Choosing moments to bound the energy of a C₁₂H₁₂ non-Kekulé diradical with one square in the Hubbard model

The molecule is C₁₂H₁₂, with the SMILES [CH2]C=CC(=CC1=CC=C1)C([CH2])=C. Its 12 carbons, numbered in that order, have one π orbital each, and the 12 bonds are 1–2–…–9, 10–11, 4–10, 6–9 and 10–12. The Hamiltonian is H = −t Σ hᵢⱼ + U Σ nᵢ↑nᵢ↓, where hᵢⱼ = Σσ (c†ᵢσ cⱼσ + h.c.) hops along a bond. Here t = 1 and U = 1, so energies are in units of t.

E₀ is the lowest energy of this finite lattice model with 12 π electrons. Which of 11 families of constraints raise a lower bound on it most cheaply?

Bounds are rounded outwards (lower ones down, upper ones up), and in the table of candidates, shares between 1.5% and 2% are rounded down. Unless stated otherwise, gaps and percentages come from the printed numbers.

The Hückel levels are ±2.2651, ±1.9629, ±1.4142, ±0.9510, ±0.3345 and 0 (twice), so 12 free electrons leave an open shell, with two in the two orbitals at 0, at a total of −13.86. With the interaction, the best determinant found, which breaks spin symmetry with |n↑ − n↓| up to 0.57, gives E₀ ≤ −11.1349, and a Lanczos vector of spin 0 over 853,776 determinants gives E₀ ≤ −11.3382. Their difference, 0.2033, serves as the correlation energy.

A ground state makes the matrix ⟨A†B⟩ positive semidefinite for A, B in any list of operators, and has ⟨A†(Σnᵢ − 12)⟩ = 0, so the least ⟨H⟩ under these conditions is a lower bound. The first list has 1, cᵢσ, nᵢ, nᵢ↑nᵢ↓, cᵢ↑cᵢ↓, the spins Sᵢ and their adjoints. Averaging over spin rotations, particle–hole conjugation and the four permutations of the atoms that preserve H leaves 223 unknown moments, and the bound is −13.8555, which up to rounding is no better than dropping the interaction. No state has the optimal moments found. They make atom 10 empty, single and double with probabilities p₀ = 0.000, p₁ = 1.000 and p₂ = 0.000, for which Cauchy–Schwarz limits √(⟨h₄,₁₀⟩² + ⟨h₁₀,₁₁⟩² + ⟨h₁₀,₁₂⟩²) to √(8p₁)(√p₀ + √p₂) = 0.00, yet they have √(0.727² + 1.312² + 1.312²) = 1.99.

At atom 4 the equations of motion are
  [c₄↑, H] = −c₃↑ − c₅↑ − c₁₀↑ + n₄↓c₄↑,
  [n₄↓c₄↑, H] = n₄↓c₄↑ − (n₄↓c₃↑ − S⁻₄c₃↓ + c†₃↓c₄↑c₄↓) − (n₄↓c₅↑ − S⁻₄c₅↓ + c†₅↓c₄↑c₄↓) − (n₄↓c₁₀↑ − S⁻₄c₁₀↓ + c†₁₀↓c₄↑c₄↓).
They suggest some of these 11 candidates, each taken together with adjoints, spin-rotated images and i ↔ j:
- Hubbard operators: nᵢ↓cᵢ↑ on the 12 atoms
- hops: Σσ c†ᵢσ cⱼσ on the 12 bonds
- singlet pairs: cᵢ↑cⱼ↓ − cᵢ↓cⱼ↑ on the 12 bonds
- spin-dressed electrons: Sᶻᵢcⱼ↑ + S⁻ᵢcⱼ↓ on the 12 bonds
- pair-dressed holes: c†ⱼ↓cᵢ↑cᵢ↓ on the 12 bonds
- spin twists: Sᵢ×Sⱼ on the 12 bonds
- distant charge dressings: nᵢcₖ↑ on the 13 pairs i, k two bonds apart
- distant hops: c†ᵢσ cₖσ′ on the 13 pairs i, k two bonds apart
- two-site density matrices: ρ ⪰ 0 on the 12 bonds
- four-site density matrices: ρ ⪰ 0 on the 17 connected sets of four
- stationarity conditions: ⟨[H, A†B]⟩ = 0, true of any eigenstate, for A and B of the form cᵢ↑ or nᵢ↓cᵢ↑

Each round tries every candidate left. The table gives the share of the remaining gap that it closes, and in brackets the moments that it adds. Of those that close at least 2% and a third of the round's largest share, the best per added moment is kept. A row ends when its family is kept, and too large means over 3500 moments. We stop after six rounds. Figures for sets whose bounds aren't printed use unrounded values.

candidate | round 1 | round 2 | round 3 | round 4 | round 5 | round 6
Hubbard operators | 86% (67) | 80% (58)
hops | 38% (155) | 18% (155) | 0% (155) | 0% (155) | 0.2% (155) | 13% (131)
singlet pairs | 38% (40) | 18% (40) | 0% (40) | 0% (40) | 0% (40) | 12% (28)
spin-dressed electrons | 0% (152) | 48% (143) | 64% (218)
pair-dressed holes | 46% (134) | 24% (134) | 11% (209) | 15% (342) | 33% (453)
spin twists | 0% (40) | 13% (40) | 1.5% (40) | 1.5% (40) | 1% (40) | 0% (40)
distant charge dressings | 0% (172) | 3% (172) | 27% (252) | 19% (402)
distant hops | 0% (369) | 7% (369) | 1% (349) | 12% (319) | 6% (288) | 18% (276)
two-site density matrices | 31% (9)
four-site density matrices | too large | too large | too large | too large | too large | too large
stationarity conditions | 0% (90) | 0% (90) | 5% (64) | 3% (64) | 1% (64) | 12% (52)

round | added | moments | largest block | seconds for the kept set | E₀ ≥ | gap/correlation energy
1 | two-site density matrices | 232 | 11 | 0.07 | −13.0749 | 854%
2 | Hubbard operators | 290 | 20 | 0.07 | −11.6894 | 173%
3 | spin-dressed electrons | 508 | 38 | 0.1 | −11.4638 | 62%
4 | distant charge dressings | 910 | 58 | 0.4 | −11.4402 | 50%
5 | pair-dressed holes | 1363 | 76 | 0.9 | −11.4065 | 34%
6 | singlet pairs | 1391 | 76 | 0.9 | −11.3982 | 30%

The spin-dressed electrons work together with the two-site density matrices: they raise the bound by under 0.001 in round 1, but by 0.842 in round 2. Once the spin-dressed electrons are in, the gain from distant charge dressings falls from 0.096 to 0.0236. Leaving one family out of the final set multiplies its gap by 1.02 (two-site density matrices), 4.0 (Hubbard operators), 3.2 (spin-dressed electrons), 1.71 (distant charge dressings), 1.70 (pair-dressed holes) and 1.14 (singlet pairs).

Here are some uncertified moments of the optima found, beside the symmetry-averaged trial state's. Spin correlations are left out where the energy needn't fix them yet.

moment | round 1 | round 2 | round 6 | trial state
⟨n₁↑n₁↓⟩ | 0.094 | 0.154 | 0.181 | 0.191
⟨n₂↑n₂↓⟩ | 0.094 | 0.199 | 0.208 | 0.210
⟨n₃↑n₃↓⟩ | 0.055 | 0.172 | 0.195 | 0.210
⟨n₄↑n₄↓⟩ | 0.054 | 0.192 | 0.212 | 0.219
⟨n₅↑n₅↓⟩ | 0.061 | 0.184 | 0.202 | 0.210
⟨h₁₂⟩ | 1.563 | 1.618 | 1.641 | 1.668
⟨h₂₃⟩ | 1.207 | 1.059 | 1.030 | 1.002
⟨h₃₄⟩ | 1.243 | 1.301 | 1.346 | 1.389
⟨h₄₅⟩ | 1.148 | 1.031 | 0.998 | 0.973
⟨h₄,₁₀⟩ | 0.803 | 0.742 | 0.759 | 0.728
⟨S₁·S₂⟩ | – | – | −0.339 | −0.341
⟨S₂·S₃⟩ | – | – | −0.137 | −0.118
⟨S₃·S₄⟩ | – | – | −0.228 | −0.230
⟨S₄·S₅⟩ | – | – | −0.127 | −0.109

The mean occupations per one-electron orbital, each rounded on its own, are:

level | round 1 | round 2 | round 6 | trial state
−2.2651 | 1.999 | 1.994 | 1.990 | 1.990
−1.9629 | 1.998 | 1.992 | 1.988 | 1.988
−1.4142 | 1.994 | 1.985 | 1.981 | 1.981
−0.9510 | 1.989 | 1.967 | 1.970 | 1.974
−0.3345 | 1.984 | 1.801 | 1.891 | 1.945
0.0000 | 1.000 | 1.000 | 1.000 | 1.000
0.3345 | 0.016 | 0.199 | 0.109 | 0.055
0.9510 | 0.011 | 0.033 | 0.030 | 0.026
1.4142 | 0.006 | 0.015 | 0.019 | 0.019
1.9629 | 0.002 | 0.008 | 0.012 | 0.012
2.2651 | 0.001 | 0.006 | 0.010 | 0.010

With the multipliers checked in interval arithmetic, the families kept give −11.3982 ≤ E₀ ≤ −11.3382. For other values of U, here is the bracket with the first list and Hubbard operators, and the share of it that one more family closes. Families that would need 1800 moments or more in the original model are left out.

U | 2 | 4 | 8 | 16
E₀ ≤ | −9.290 | −6.472 | −3.801 | −2.011
E₀ ≥ | −10.043 | −7.691 | −5.032 | −2.842
hops | 0% | 0% | 0% | 0%
singlet pairs | 0% | 0% | 0% | 0%
spin-dressed electrons | 61% | 58% | 59% | 62%
pair-dressed holes | 7% | 6% | 5% | 2%
spin twists | 0% | 0% | 0% | 0%
distant charge dressings | 17% | 9% | 3% | 1%
distant hops | 0% | 0% | 0% | 0%
two-site density matrices | 0% | 0% | 0% | 0%
stationarity conditions | 0% | 0% | 0% | 0%